Inner projections for two particles on a sphere, with Rydberg-dressed repulsion

Two spin-½ fermions on the surface of a sphere in ℝ³ have H = −½(∇₁² + ∇₂²) + V, with V = 50/(1 + r⁶) along the chord r, for unit radius. E is the lowest level of symmetry ¹D°, whose states are functions of r times (x₁y₂ − x₂y₁)(z₁ − z₂) + (x₁z₂ − x₂z₁)(y₁ − y₂).

Bounds are rounded outwards (lower ones down, upper ones up). Gaps come from the printed numbers.

Write the state as f(r) times the free state with orbital momenta 1 and 2. On f, H = 4 + K + V, and means ⟨…⟩ have the weight r⁵(4 − r²) on [0, 2]. Here Krᵏ = ¼k(k + 8) rᵏ − k(k + 4) rᵏ⁻², so Kr² = −12 + 5r² and Kr³ = −21r + (33/4)r³. Its levels are 0, 5, 12, … ⟨Krᵏ⟩ = 0 and ⟨r⟩ = 32/21 give ⟨r²⟩ = 12/5, ⟨r³⟩ = 128/33, ⟨r⁴⟩ = 32/5, ⟨r⁵⟩ = 1536/143, ⟨r⁶⟩ = 128/7, ⟨r⁷⟩ = 2048/65, ⟨r⁸⟩ = 384/7, ⟨r⁹⟩ = 8192/85, ⟨r¹⁰⟩ = 512/3, ⟨r¹¹⟩ = 98304/323 and ⟨r¹²⟩ = 8192/15.

Schwarz's inequality gives V ≥ |g⟩⟨g|/⟨g²/V⟩ for any g. Choosing g = (K − ε)f makes this weaker repulsion solvable: it lifts as many of K's levels above ε as the quadratic form G = ⟨fg⟩ + ⟨g²/V⟩ has negative directions. Try f = 1, with Kf = 0 and 1/V = (1 + r⁶)/50:
⟨(1 + r⁶)f²⟩ = ⟨1 + r⁶⟩ = 1 + 128/7 = 135/7.
So G = (27/70)ε² − ε, negative from 0 to 2.593. Hence E − 4 ≥ 2.592.

At ε = 3.242, one level must be lifted:
f = 1 − 1.23r² − 0.291r³
g = 11.518 + 6.111r − 2.16234r² − 1.457328r³
⟨fg⟩ ≈ −26.760969
⟨g²/V⟩ ≈ 26.760900.
G ≈ −0.000069 < 0, so E − 4 ≥ 3.242. Bazley's projection on 1, 2, 4, 8 and 16 of K's eigenfunctions gives 2.592, 3.234, 3.2573, 3.261423 and 3.261435386.

Building f from the first n of 1, r², r³, …, with Rayleigh–Ritz in the same, encloses E − 4. Gaps are relative to V's shift of this level, about 3.26.
n | lower | upper | gap | time
2 | 3.234 | 3.305 | 2.2% | 10 ms
3 | 3.242 | 3.270 | 0.86% | 10 ms
4 | 3.2602 | 3.2619 | 0.052% | 20 ms
6 | 3.26129 | 3.26146 | 0.0052% | 30 ms
8 | 3.261415 | 3.261437 | 0.00067% | 40 ms
12 | 3.26143502 | 3.26143541 | 1.2×10⁻⁵% | 80 ms
16 | 3.2614353817 | 3.2614353881 | 2.0×10⁻⁷% | 0.13 s
So, with Bazley's lower bound, 7.261435386 ≤ E ≤ 7.2614353881.